Is there a gap in a qutrit chain with the moves 01 ↔ 10, 02 ↔ 20 and 12 ↔ 21?

Each site of an infinite chain has the states |0⟩, |1⟩, |2⟩, and H = Σhᵢ, where hᵢ acts on 2 consecutive sites as P₁ + P₂ + P₃ + P₄, with orthogonal projectors on
P₁: |01⟩ − 3|10⟩
P₂: 3|02⟩ − |20⟩
P₃: 3|12⟩ − |21⟩
P₄: the span of |11⟩, |22⟩
Bound Δ, the infimum of the positive spectrum over all finite defects and domain walls between zero-energy states.

All bounds are rounded outwards (lower ones down, upper ones up). The percentage after “at least” comes from the printed bounds, and is rounded down.

The moves conserve the counts N(1) and N(2). Up to period 3, the repeating pattern on which no term acts is 0.

Upper bounds. H maps a finite defect in such patterns only to other shapes and positions of it, and any positive level among these is at least Δ (z is the Bloch phase per step, tried at ±1). A search of hundreds of defects for low levels gave this example:
- …000 1 000… only hops, in steps of 1. On it 10H = 10 − 3z − 3z⁻¹. At z = 1 this is 2/5.

On 3 sites, h₁+h₂ splits the strings on which it acts into connected classes:
001 010 100 (and 1 more with this spectrum): [[1,−3,0], [−3,10,−3], [0,−3,9]]/10, eigenvalues 0, 7/10, 13/10
011 101 110 (and 3 more with this spectrum): [[11,−3,0], [−3,10,−3], [0,−3,19]]/10, eigenvalues 7/10, 13/10, 2
012 021 102 120 201 210: [[10,−3,−3,0,0,0], [−3,10,0,0,−3,0], [−3,0,18,−3,0,0], [0,0,−3,10,0,−3], [0,−3,0,0,2,−3], [0,0,0,−3,−3,10]]/10, eigenvalues 0, 7/10 (×2), 13/10 (×2), 2
111 (and 1 more with this spectrum): 2

Lower bounds. Let εₘ be the least nonzero level of m consecutive terms with open ends. Terms more than 1 apart commute, so their products are ≥ 0, and ‖h‖ ≤ 1. Squaring the block and adding its translates, as Knabe did, then gives Δ ≥ (mεₘ − 1)/(m − 1). A semidefinite program also finds a γ for which H² − γH splits into positive m-term pieces and positive distant products, so Δ ≥ γ.
m | largest matrix | εₘ ≥ | in the class of | Knabe | unknowns in the program | γ | seconds
2 | 6 | 7/10 | 001 | 2/5 | 5 | 0.400000 | 0.05
3 | 12 | 0.5757 | 0001 | 0.363 | – | not run | 0.01
4 | 30 | 0.5145 | 00001 | 0.352 | – | not run | 0.03
5 | 90 | 0.4803 | 000001 | 0.350 | – | not run | 0.05
6 | 210 | 0.4594 | 0000001 | 0.351 | – | not run | 0.1

A short certificate, checked exactly, is M = {h₁,h₂} + (3/10)h₁ + (3/10)h₂ ≥ 0, with h² = h. The anticommutators have total weight 1 at distance 1, as in H², and farther terms commute and have products ≥ 0. So the translates of M add up to at most H² − (2/5)H, and Δ ≥ 2/5. On each class of connected states on which a term acts, M is
001 010 100 (and 1 more with this spectrum): [[3,−12,9], [−12,48,−36], [9,−36,27]]/100, eigenvalues 0 (×2), 39/50
011 101 110 (and 3 more with this spectrum): [[53,−42,9], [−42,48,−66], [9,−66,237]]/100, eigenvalues 0, 39/50, 13/5
012 021 102 120 201 210: [[48,−39,−63,9,9,0], [−39,48,9,0,−15,9], [−63,9,216,−63,0,9], [9,0,−63,48,9,−39], [9,−15,0,9,8,−15], [0,9,9,−39,−15,48]]/100, eigenvalues 0 (×3), 39/50 (×2), 13/5
111 (and 1 more with this spectrum): 13/5

The certificate meets the defect's level, so Δ = 2/5 exactly. The level ε₆ exceeds Δ by at least 14%.